A self-gravitating Bose mixture of 4 + 2 particles with masses 1 and 5

In the 3D continuum (ħ = 1), 4 bosons A of mass 1 and 2 bosons B of mass 5 attract through −g/r, with g = 1 for AA, 25 for BB and 5 for AB. Bound the lowest energy E at zero total momentum.

Final and intermediate bounds are rounded outwards (lower ones down, upper ones up). Gaps come from the printed bounds.

1. Sharing the kinetic energy. Give like pairs k = (pᵢ − pⱼ)/2, and unlike ones, with i in A, k = xpᵢ − ypⱼ, where x + y = 1. Each k is conjugate to its pair's separation, so if the kinetic energy is Σ ak², H is a sum of hydrogen atoms, each at least −g²/(4a). Let S and S′ be each species' sum of p², and ±Q its total momentum. Then Σ k² is (4S − Q²)/4 over AA, (2S′ − Q²)/4 over BB, and 2x²S + 4y²S′ + 2xyQ² over AB. Matching the kinetic energy fixes the three a. The best x below comes from a scan.
x = 5/6: (1/7)(4S − Q²)/4 + (1/7)(2S′ − Q²)/4 + (9/35)(25S/18 + S′/9 + 5Q²/18) = S/2 + S′/10,
so E ≥ −(6·1²/(1/7) + 25²/(1/7) + 8·5²/(9/35))/4 = −46753/36 ≥ −1299.
x = 0.9: (19/605)(4S − Q²)/4 + (107/605)(2S′ − Q²)/4 + (35/121)(1.62S + S′/25 + 0.18Q²) = S/2 + S′/10,
so E ≥ −(6·1²/(19/605) + 25²/(107/605) + 8·5²/(35/121))/4 ≥ −1105.

2. Local energy. For ψ > 0, E is at least the least Hψ/ψ (Barta). Take a product of e^(−cr) over pairs, with c = μg and μ the reduced mass. Every 1/r cancels, each pair leaves −c²/(2μ), and each angle leaves −w cos θ, with w the product of the corner's two c over its mass. Maximize each triangle's three angles together. With unit vectors eᵢ along the opposite sides, taken round the triangle, Σ wᵢ cos θᵢ = w₁w₂w₃(Σ 1/wᵢ² − |Σ eᵢ/wᵢ|²)/2. Drop the square, unless one 1/w outweighs the other two: then the maximum is on a line, the two larger w less the smallest. Here c = 1/2 for AA, 125/2 for BB and 25/6 for AB, and the pairs leave −6·(1/4) − 3125/4 − 8·(125/12) = −10393/12.
Four triangles AAA: w = 1/4, 1/4, 1/4 give at most 3·(1/4)/2 = 0.375
Twelve triangles AAB: w = 25/12, 25/12, 125/36 give at most ((125/36)·(25/12)/(25/12) + (125/36)·(25/12)/(25/12) + (25/12)·(25/12)/(125/36))/2 ≤ 4.098
Four triangles ABB: w = 625/36, 625/12, 625/12 give at most 625/12 + 625/12 − 625/36 ≤ 86.81
So E ≥ −10393/12 − 4·0.375 − 12·4.098 − 4·86.81 ≥ −1264.

3. Product states. Any state bounds E from above, by −V²/(4T) after the best dilation, where V is its attraction and T its kinetic energy less the centre of mass's. N particles of mass m add N(1/m − 1/14)⟨p²⟩/2 to T. Clouds from e^(−ar) and e^(−br) have ⟨1/r₁₂⟩ = ab(a² + 3ab + b²)/(a + b)³, which is 5a/8 at a = b. For e^(−ar²/2) and e^(−br²/2) it's 2√(ab/(π(a + b))). T is 13/7 of an A's ⟨p²⟩ plus 9/70 of a B's.
With A in e^(−r) and B in e^(−6r), T = 13/7 + (9/70)·36 = 227/35 and V = 6·5·1/8 + 25·5·6/8 + 40·6·(1² + 3·6 + 6²)/7³ ≥ 135.98. So E ≤ −135.98²/(4·(227/35)) ≤ −712.
With A in e^(−r²/2) and B in e^(−18r²), T = 1.5·(13/7 + (9/70)·36) = 681/70 and V = (2/√π)(6·√(1/2) + 25·√18 + 40·√(36/37)) ≥ 168.99. So E ≤ −168.99²/(4·(681/70)) ≤ −733.

Result: −1105 ≤ E ≤ −733. Relative to the trial state's total binding, 733, the gaps are 77.2% (shared kinetic energy at x = 5/6), 50.8% (shared kinetic energy at x = 0.9) and 72.4% (local energy).

Second case. 4 bosons A of mass 1 and 2 bosons B of mass 5 attract through −g/r, with g = 1 for AA, 1 for BB and 1 for AB.

1. Sharing the kinetic energy.
x = 5/6: (1/7)(4S − Q²)/4 + (1/7)(2S′ − Q²)/4 + (9/35)(25S/18 + S′/9 + 5Q²/18) = S/2 + S′/10,
so E ≥ −(6·1²/(1/7) + 1²/(1/7) + 8·1²/(9/35))/4 = −721/36 ≥ −20.03.
x = 0.77: (17071/75645)(4S − Q²)/4 + (7723/75645)(2S′ − Q²)/4 + (3500/15129)(1.1858S + 0.2116S′ + 0.3542Q²) = S/2 + S′/10,
so E ≥ −(6·1²/(17071/75645) + 1²/(7723/75645) + 8·1²/(3500/15129))/4 ≥ −17.75.

2. Local energy. Here c = 1/2 for AA, 5/2 for BB and 5/6 for AB, and the pairs leave −6·(1/4) − 5/4 − 8·(5/12) = −73/12.
Four triangles AAA: w = 1/4, 1/4, 1/4 give at most 3·(1/4)/2 = 0.375
Twelve triangles AAB: w = 5/12, 5/12, 5/36 give at most 5/12 + 5/12 − 5/36 ≤ 0.6945
Four triangles ABB: w = 25/36, 5/12, 5/12 give at most ((25/36)·(5/12)/(5/12) + (25/36)·(5/12)/(5/12) + (5/12)·(5/12)/(25/36))/2 ≤ 0.8195
So E ≥ −73/12 − 4·0.375 − 12·0.6945 − 4·0.8195 ≥ −19.20.

3. Product states. T is 13/7 of an A's ⟨p²⟩ plus 9/70 of a B's.
With A in e^(−4r) and B in e^(−9r), T = (13/7)·16 + (9/70)·81 = 2809/70 and V = 6·5·4/8 + 5·9/8 + 8·4·9·(4² + 3·4·9 + 9²)/13³ ≥ 47.498. So E ≤ −47.498²/(4·(2809/70)) ≤ −14.05.
With A in e^(−r²/2) and B in e^(−2r²), T = 1.5·(13/7 + (9/70)·4) = 249/70 and V = (2/√π)(6·√(1/2) + √2 + 8·√0.8) ≥ 14.457. So E ≤ −14.457²/(4·(249/70)) ≤ −14.68.

Result: −17.75 ≤ E ≤ −14.68. Relative to the trial state's total binding, 14.68, the gaps are 36.4% (shared kinetic energy at x = 5/6), 20.9% (shared kinetic energy at x = 0.77) and 30.8% (local energy). Alone, each species' energy is at least −N²(N − 1)mg²/16 (Hall–Post), or −3 − 5/4 in all, so mixing gains at least 10.43.

Third case. 4 bosons A of mass 1 and 2 bosons B of mass 5 attract through −g/r, with g = 3 for AA, 2 for BB and 1 for AB.

1. Sharing the kinetic energy.
x = 5/6: (1/7)(4S − Q²)/4 + (1/7)(2S′ − Q²)/4 + (9/35)(25S/18 + S′/9 + 5Q²/18) = S/2 + S′/10,
so E ≥ −(6·3²/(1/7) + 2²/(1/7) + 8·1²/(9/35))/4 = −1967/18 ≥ −109.28.
x = 0.72: (713/2560)(4S − Q²)/4 + (169/2560)(2S′ − Q²)/4 + (875/4096)(1.0368S + 0.3136S′ + 0.4032Q²) = S/2 + S′/10,
so E ≥ −(6·3²/(713/2560) + 2²/(169/2560) + 8·1²/(875/4096))/4 ≥ −72.99.

2. Local energy. Here c = 3/2 for AA, 5 for BB and 5/6 for AB, and the pairs leave −6·(9/4) − 5 − 8·(5/12) = −131/6.
Four triangles AAA: w = 9/4, 9/4, 9/4 give at most 3·(9/4)/2 = 3.375
Twelve triangles AAB: w = 5/4, 5/4, 5/36 give at most 5/4 + 5/4 − 5/36 ≤ 2.362
Four triangles ABB: w = 25/36, 5/6, 5/6 give at most ((5/6)·(5/6)/(25/36) + (5/6)·(25/36)/(5/6) + (5/6)·(25/36)/(5/6))/2 ≤ 1.195
So E ≥ −131/6 − 4·3.375 − 12·2.362 − 4·1.195 = −51343/750 ≥ −68.46.

3. Product states. T is 13/7 of an A's ⟨p²⟩ plus 9/70 of a B's.
With A in e^(−r) and B in e^(−2r), T = 13/7 + (9/70)·4 = 83/35 and V = 18·5·1/8 + 2·5·2/8 + 8·2·(1² + 3·2 + 2²)/3³ ≥ 20.268. So E ≤ −20.268²/(4·(83/35)) ≤ −43.30.
With A in e^(−3r²/2) and B in e^(−5r²), T = 1.5·((13/7)·3 + (9/70)·10) = 72/7 and V = (2/√π)(18·√(3/2) + 2·√5 + 8·√(30/13)) ≥ 43.634. So E ≤ −43.634²/(4·(72/7)) ≤ −46.27.

Result: −68.46 ≤ E ≤ −46.27. Relative to the trial state's total binding, 46.27, the gaps are 136% (shared kinetic energy at x = 5/6), 57.7% (shared kinetic energy at x = 0.72) and 48.0% (local energy). Alone, each species' energy is at least −N²(N − 1)mg²/16 (Hall–Post), or −27 − 5 in all, so mixing gains at least 14.27.